Ground-state bootstrap of an anharmonic well in a magnetic field

A spinless particle of unit mass and charge moves in ℝ², with ħ = 1, in a uniform field B = 3 across the plane. H = ½(p − A)² + V, with A = ½B(−y, x) and
  V = 0.5(x² − 1)² + (y − x²/2)².
Bound the ground energy E₀ on both sides.

Bounds, including those on trial energies, are rounded outwards (lower ones down, upper ones up). Widths, growth factors and percentages come from the printed numbers, and keep two significant digits.

Expanded,
  H = 0.5p_x² + 0.5p_y² − 1.5xp_y + 1.5yp_x + 0.75x⁴ − x²y + 0.125x² + 2.125y² + 0.5.
Means are averaged over the symmetry x → −x with complex conjugation. The equations of motion are
  i[H, x] = p_x + 1.5y
  i[H, y] = p_y − 1.5x
  i[H, p_x] = 1.5p_y − 3x³ + 2xy − 0.25x
  i[H, p_y] = −1.5p_x + x² − 4.25y
and stationarity gives
  O = x: ⟨p_x⟩ + 1.5⟨y⟩ = 0
  O = p_y: −1.5⟨p_x⟩ + ⟨x²⟩ − 4.25⟨y⟩ = 0
  O = xy: ⟨xp_y⟩ + ⟨yp_x⟩ − 1.5⟨x²⟩ + 1.5⟨y²⟩ = 0
  O = xp_x: ⟨p_x²⟩ + 1.5⟨xp_y⟩ + 1.5⟨yp_x⟩ − 3⟨x⁴⟩ + 2⟨x²y⟩ − 0.25⟨x²⟩ = 0
  O = yp_y: ⟨p_y²⟩ − 1.5⟨xp_y⟩ − 1.5⟨yp_x⟩ + ⟨x²y⟩ − 4.25⟨y²⟩ = 0
No operator lowers the ground energy, so ⟨O†[H, O]⟩ ≥ 0:
  O = x − iy: −⟨xp_y⟩ + ⟨yp_x⟩ + 1.5⟨x²⟩ + 1.5⟨y²⟩ + 1 ≥ 0
  O = p_x + ip_y: −1.5⟨p_x²⟩ − 1.5⟨p_y²⟩ + 3⟨x³p_y⟩ + ⟨x²p_x⟩ − 2⟨xyp_y⟩ + 0.25⟨xp_y⟩ − 4.25⟨yp_x⟩ + 4.5⟨x²⟩ − ⟨y⟩ + 2.25 ≥ 0
  O = p_x − ip_y: 1.5⟨p_x²⟩ + 1.5⟨p_y²⟩ − 3⟨x³p_y⟩ − ⟨x²p_x⟩ + 2⟨xyp_y⟩ − 0.25⟨xp_y⟩ + 4.25⟨yp_x⟩ + 4.5⟨x²⟩ − ⟨y⟩ + 2.25 ≥ 0
  O = p_x − ix: −⟨p_x²⟩ + 1.5⟨xp_y⟩ − 1.5⟨yp_x⟩ − 3⟨x⁴⟩ + 2⟨x²y⟩ + 4.25⟨x²⟩ − ⟨y⟩ + 0.625 ≥ 0
  O = p_y − iy: −⟨p_y²⟩ + 1.5⟨xp_y⟩ − 1.5⟨yp_x⟩ + ⟨x²y⟩ − 4.25⟨y²⟩ + 2.625 ≥ 0
Products of x and p are Weyl-ordered.

The lowest Landau level and V ≥ 0 give E₀ ≥ 1.5. With mixed moments, H equals 1.65 + v†Gv, where the positive pivots of G's Gaussian elimination show that it is a sum of squares:
  v = (ip_y, p_x, y, x², ix, 1), G = [0.5, 0.438, 0.996, −0.17, −0.75, 0; 0.438, 0.5, 0.75, 0, −0.713, 0; 0.996, 0.75, 2.125, −0.5, −1.44, 0; −0.17, 0, −0.5, 0.75, 0.183, −0.515; −0.75, −0.713, −1.44, 0.183, 1.155, 0; 0, 0, 0, −0.515, 0, 0.559], pivots ≈ 0.50, 0.12, 0.012, 0.50, 9.6×10⁻⁴, 0.023
So E₀ ≥ 1.65.

By themselves, squares O†O with O above weight 2 add nothing, since their leading terms can't cancel. They count in the rows that impose both ⟨O†O⟩ ≥ 0 and ⟨O†[H, O]⟩ ≥ 0. The weights are 1 for x and 2 for y and each momentum. The table has the least and greatest ⟨H⟩ that the constraints allow, for all O up to a weight, from exactly checked semidefinite duals. The width between them is relative to E₀ − min V ≈ 2.09.

constraints | free moments | lower | upper | width | seconds
squares only | 11 | 1.68 | none | — | 0.02
both, weight 2 | 5 | 1.68 | 2.22 | 0.26 | 0.04
both, weight 3 | 11 | 2.069 | 2.178 | 0.052 | 0.05
both, weight 4 | 19 | 2.08765 | 2.0937 | 0.0029 | 0.2
both, weight 5 | 34 | 2.0879110 | 2.08813 | 1.0×10⁻⁴ | 0.4
both, weight 6 | 46 | 2.08791968 | 2.08791976 | 3.8×10⁻⁸ | 2

A trial state with 46 oscillator states a mode gives E₀ ≤ 2.08791973. With constraints left out at weight 4, each bound's distance from the opposite end of the best interval, [2.08791968, 2.08791973], grows by the factor in brackets:

restriction | lower | upper
momenta appear in no product | 2.017 (×260) | 2.21 (×21)
no product of two momenta | 2.0833 (×17) | 2.126 (×6.6)
no O above weight 2 mixes variables | 2.064 (×89) | 2.152 (×11)
⟨O†[H, O]⟩ ≥ 0 only to weight 3, stationarity kept | 2.069 (×70) | 2.174 (×15)
⟨O†O⟩ only to weight 3 | 2.0833 (×17) | 2.122 (×5.9)

With ⟨H⟩ at most the trial state's energy, the constraints bound other means, beside uncertified values.

mean of | certified at weight 4 | an optimum with squares only
L = xp_y − yp_x | [0.310, 0.324] | 1.32
x² + y² | [0.7444, 0.7522] | 1.46
y | [0.2320, 0.2352] | 0.51
x² − y² | [0.1836, 0.1884] | 0.59
(x² + y²)² | [1.135, 1.153] | not fixed

The trial states (x + iy)ᵐ exp(−(x² + y²)/4v) have energies
  m = 0: 0.25/v + 0.5 + 2.25v + 2.25v² ≤ 2.198 at v = 0.27
  m = 1: 0.5/v − 1 + 4.5v + 6.75v² ≤ 2.547 at v = 0.25
At B = 0, weight 4 and a trial state put the ground energy in [1.346433, 1.346507], so the diamagnetic shift is in [0.7414126, 0.7414868]. Keeping the zero-field state adds B²⟨x² + y²⟩/8 ≈ 1.128, which is 52% above the shift's upper bound. In other fields, at weight 4:

B | E₀ | ⟨xp_y − yp_x⟩
1.5 | [1.56566, 1.56651] | [0.1252, 0.1275]
4.5 | [2.731, 2.752] | [0.60, 0.97]
6 | [3.414, 3.438] | [1.04, 1.88]